A lower bound from overlapping impurity models for a C₁₁H₁₁ anion with one hexagon in the Hubbard model

The neutral parent is C₁₁H₁₁, with the SMILES [CH2]C1=CC=CC(=C)C1=CC=C. Its 11 carbons, numbered in that order, have one π orbital each, and the 11 bonds are 1–2–…–7, 8–9–10–11, 2–8 and 6–8. The Hamiltonian is H = −t Σ hᵢⱼ + U Σ nᵢ↑nᵢ↓, where hᵢⱼ = Σσ (c†ᵢσ cⱼσ + h.c.) hops along a bond. Here t = 1 and U = 3, so energies are in units of t.

We bound E₀, the lowest energy of this finite lattice model with 12 π electrons, by writing H as small impurity models plus free electrons.

Bounds are rounded outwards (lower ones down, upper ones up). Gaps and their percentages come from the printed numbers.

The Hückel levels are ±2.296, ±1.551, ±1.414, ±1.092, ±0.364 and 0, so 12 free electrons close a shell below a gap of 0.364. The best determinant found, with Sᶻ = 1, gives −4.211 and a Lanczos vector of spin 0 over 213,444 determinants gives E₀ ≤ −5.377. The difference, 1.166, serves as the correlation energy.

Let P be the spin-summed density matrix of free electrons at a temperature τ. For τ = 0.7, the best of seven tried for single atoms, the chemical potential is 0.24 and the occupations, each rounded from its full value, are 1.95, 1.86, 1.83, 1.74, 1.41, 1.17, 0.91, 0.46, 0.31, 0.27 and 0.10. In P, atom i is tied to just one other orbital, its bath fᵢ ∝ Σ Pᵢⱼcⱼ over j ≠ i. Since 3n↑n↓ = 1.5(n − 1)² + 1.5(n − 1), we take from H, for each atom, the two-orbital piece 1.5(nᵢ − 1)² − vΣσ(c†ᵢσfᵢσ + h.c.) + a(nᵢ − 1) + b(Σσ f†ᵢσfᵢσ − 1), with fᵢ normalized. What remains has no interaction, and the lowest energies of all the parts add up to a lower bound, although the fᵢ overlap. A piece's lowest energy is taken over all electron numbers. Below, fᵢ is row i of 100P, rounded and without its smallest entries, for the first of the equivalent atoms; v, a and b are tuned; and the slack is the piece's mean in the symmetry-averaged trial state less its bound.

atoms | fᵢ ∝ | v | a | b | energy ≥ | slack
1, 7 | 50c₂ − 5c₄ − 5c₉ − 4c₃ − 4c₆ − 3c₈ | 0.32 | −0.75 | −0.16 | −0.2619 | 0.119
2, 6 | 50c₁ + 45c₃ + 41c₈ − 8c₅ − 4c₇ − 4c₁₀ | 0.81 | −0.64 | −0.3 | −1.0485 | 0.113
3, 5 | 50c₄ + 45c₂ − 8c₆ − 4c₁ − 4c₉ − 3c₅ | 0.46 | −0.73 | −0.22 | −0.4626 | 0.119
4 | 50c₃ + 50c₅ − 8c₈ − 5c₁ − 5c₇ | 0.6 | −0.69 | −0.23 | −0.6885 | 0.084
8 | 46c₉ + 41c₂ + 41c₆ − 8c₄ − 6c₁₁ − 3c₁ − 3c₇ − 3c₁₀ | 0.59 | −0.66 | −0.2 | −0.6714 | 0.154
9 | 49c₁₀ + 46c₈ − 5c₁ − 5c₇ − 4c₃ − 4c₅ − 4c₁₁ | 0.51 | −0.79 | −0.33 | −0.5384 | 0.135
10 | 54c₁₁ + 49c₉ − 4c₂ − 4c₆ − 3c₈ | 0.66 | −0.54 | −0.27 | −0.7764 | 0.091
11 | 54c₁₀ − 6c₈ − 4c₉ | 0.4 | −0.71 | −0.23 | −0.3682 | 0.082

The 11 pieces add up to at least −6.5889. H's one-body matrix less theirs has eigenvalues e = 0.258, 0.690, 0.798, 0.816, 0.819, 0.823, 0.825, 0.962, 1.128, 1.309 and 1.823, and the remainder is Σ e(n − 1) over those orbitals, plus (U/2)(12 − 11) = 1.5. With 12 electrons Σ e(n − 1) is at least −1.844, so E₀ ≥ 1.5 − 1.844 − 6.5889 = −6.9329. The 11 pieces' slacks add up to 1.248, which is 80% of the 1.5559 between this and the upper bound. The pieces take so much hopping that the gap at the Fermi level shrinks from 0.364 to almost nothing in the remainder.

With P unrounded, τ sets how far the baths reach. A piece can also be a bond with its baths (orthogonalized to it and each other), any one-body terms and tuned shares of U. Each bound is found and verified in about 0.1 s for atoms and 0.6 s for bonds, and gaps are shares of the correlation energy.

τ | neighbours' share of Σ Pᵢⱼ², i ≠ j | E₀ ≥ from 11 atoms | gap | E₀ ≥ from 11 bonds | gap
0.1 | 86% | −7.399 | 173% | −6.167 | 68%
0.2 | 90% | −7.285 | 164% | −6.170 | 68%
0.3 | 93% | −7.151 | 152% | −6.129 | 64%
0.5 | 96% | −6.980 | 137% | −6.027 | 56%
0.7 | 98% | −6.909 | 131% | −5.974 | 51%
1 | 99% | −6.926 | 133% | −5.966 | 51%
2 | 99.9% | −7.047 | 143% | −6.080 | 60%

At τ = 1, the 14 connected triples with their baths (up to six orbitals, 24 s) give E₀ ≥ −5.763, a gap of 33%. Without baths, the bounds and gaps are −10.434 (434%) for atoms, −8.588 (275%) for bonds, −7.037 (142%) for triples and −6.154 (67%) for connected sets of four. At best, −5.763 ≤ E₀ ≤ −5.377. At other U, the best of those temperatures give:

U | best determinant | E₀ ≤ | τ | E₀ ≥ from atoms | gap | τ | E₀ ≥ from bonds | gap
0.5 | −11.779 | −11.833 | 0.1 | −11.987 | 285% | 0.1 | −11.882 | 91%
1 | −10.129 | −10.344 | 0.1 | −10.803 | 213% | 0.1 | −10.486 | 66%
2 | −6.939 | −7.677 | 0.5 | −8.788 | 151% | 0.7 | −8.065 | 53%
4 | −1.967 | −3.378 | 1 | −5.243 | 132% | 1 | −4.131 | 53%
8 | 4.245 | 2.810 | 2 | 0.215 | 181% | 2 | 1.618 | 83%